Ground-state phase diagram of the hard-core lattice gas on the lattice of corner-sharing octahedra

The infinite lattice of corner-sharing octahedra consists of the integer points (x, y, z) with exactly one odd coordinate, with metric R² = x² + y² + z². Each site has an occupation n = 0 or 1, and H = Σ V nᵢnⱼ − Σ μ nᵢ, counting each pair once, with couplings labelled by symmetry class. No two particles may form a pair of class 1.

class | R² | example | pairs per site
1 | 2 | (1,0,0) to (0,1,0) | 4
2 | 4 | (0,1,0) to (2,1,0), ends share 2 class-1 neighbours | 2
2′ | 4 | (−1,0,0) to (1,0,0), ends share 4 class-1 neighbours | 1

Bound the ground-state energy per site, E₀, for all real V₂, V₂′ and μ.

With spatial averages θ = ⟨n⟩ and P = ⟨nᵢnⱼ⟩, the energy per site is E = −μθ + 2V₂P₂ + V₂′P₂′. An inequality that holds in every state of a small cluster can be averaged over all the cluster's symmetry images. That makes it a linear constraint on these moments in any configuration, periodic or not. Below, a, b, c, … are the values on a cluster's sites, in order, and brackets give the classes of their pairs.

On the pair a (0,1,0), b (2,1,0) [in class 2], L₁ = ⟨b(1−a)⟩ = θ − P₂ ≥ 0.
On (−1,0,0), (1,0,0) [in class 2′], L₂ = ⟨b(1−a)⟩ = θ − P₂′ ≥ 0.
On the square a (1,0,0), b (0,1,0), c (2,1,0), d (1,2,0) [ab, ac, bd, cd excluded; ad, bc in class 2], the integer N = a+b+c+d has ⟨N⟩ = 4θ and ⟨N²⟩ = 4θ + 4P₂, so (N−1)(N−2) ≥ 0 gives L₃ = 1 − 4θ + 2P₂ ≥ 0.
On the regular octahedron a (0,0,−1), b (0,−1,0), c (−1,0,0), d (1,0,0), e (0,1,0), f (0,0,1) [ab, ac, ad, ae, bc, bd, bf, ce, cf, de, df, ef excluded; af, be, cd in 2′], N = a+b+c+d+e+f has ⟨N⟩ = 6θ and ⟨N²⟩ = 6θ + 6P₂′, so (N−1)(N−2) ≥ 0 gives L₄ = 1 − 6θ + 3P₂′ ≥ 0.

These, with the obvious P₂ ≥ 0 and P₂′ ≥ 0, enclose a polytope with 7 vertices. As E is linear, its least value at a vertex bounds E₀ from below.

vertex | k with Lₖ = 0 | θ | P₂ | P₂′ | E
I | 1, 2, 4 | 1/3 | 1/3 | 1/3 | (2V₂ + V₂′ − μ)/3
II | 1, 2 | 0 | 0 | 0 | 0
III | 2, 3, 4 | 1/3 | 1/6 | 1/3 | (V₂ + V₂′ − μ)/3
IV | 1, 4 | 1/6 | 1/6 | 0 | (2V₂ − μ)/6
V | 4 | 1/6 | 0 | 0 | −μ/6
VI | 2, 3 | 1/4 | 0 | 1/4 | (V₂′ − μ)/4
VII | 3, 4 | 1/4 | 0 | 1/6 | (2V₂′ − 3μ)/12

Periodic structures realize these:
I: particles only where z ≡ 1 mod 2 (3-site cell, space group P4/mmm).
II: the empty lattice.
III: particles only where 2x + z ≡ 0 mod 4 (6-site cell, space group P4₂/mmc).
IV: particles only where z ≡ 1 mod 4 (6-site cell, space group P4/mmm).
V: particles only at (1,0,0), with periods (2,2,0), (2,0,2), (0,2,2) (6-site cell, space group I4/mmm).
VI: particles only at (2,1,0), (2,3,0), (0,0,1), (1,2,2), (3,2,2), (0,0,3), with periods (4,0,0), (0,4,0), (0,0,4) (24-site cell, space group Pm-3n).
VII: particles only at (0,0,−1), (2,1,0), (0,3,0), (0,0,1), (1,2,2), (3,2,2), with periods (4,0,0), (2,4,0), (2,0,4) (24-site cell, space group I4/mcm).

As all 7 are realized, the bound is always exact. A realized vertex is a ground state wherever no adjacent vertex (in brackets) is lower:
I: μ ≥ 2V₂ + V₂′ (II), V₂ ≤ 0 (III), μ ≥ 2V₂ + 2V₂′ (IV).
II: 2V₂ + V₂′ ≥ μ (I), 2V₂ ≥ μ (IV), μ ≤ 0 (V), V₂′ ≥ μ (VI).
III: V₂ ≥ 0 (I), μ ≥ 4V₂ + V₂′ (VI), μ ≥ 4V₂ + 2V₂′ (VII).
IV: 2V₂ + 2V₂′ ≥ μ (I), μ ≥ 2V₂ (II), V₂ ≤ 0 (V).
V: μ ≥ 0 (II), V₂ ≥ 0 (IV), 2V₂′ ≥ μ (VII).
VI: μ ≥ V₂′ (II), 4V₂ + V₂′ ≥ μ (III), V₂′ ≤ 0 (VII).
VII: 4V₂ + 2V₂′ ≥ μ (III), μ ≥ 2V₂′ (V), V₂′ ≥ 0 (VI).

The last table starts from the box in which each moment has its own range, and admits the Lₖ by cluster size. It counts the region's vertices and those that a structure realizes. The searches whose results were kept took 0.02 s, with candidate clusters and inequalities already listed.

inequalities | vertices | realized | relative volume
none | 8 | 1 | 225
up to 2 sites | 5 | 1 | 75.1
up to 4 sites | 5 | 2 | 3.52
up to 6 sites | 7 | 7 | 1.00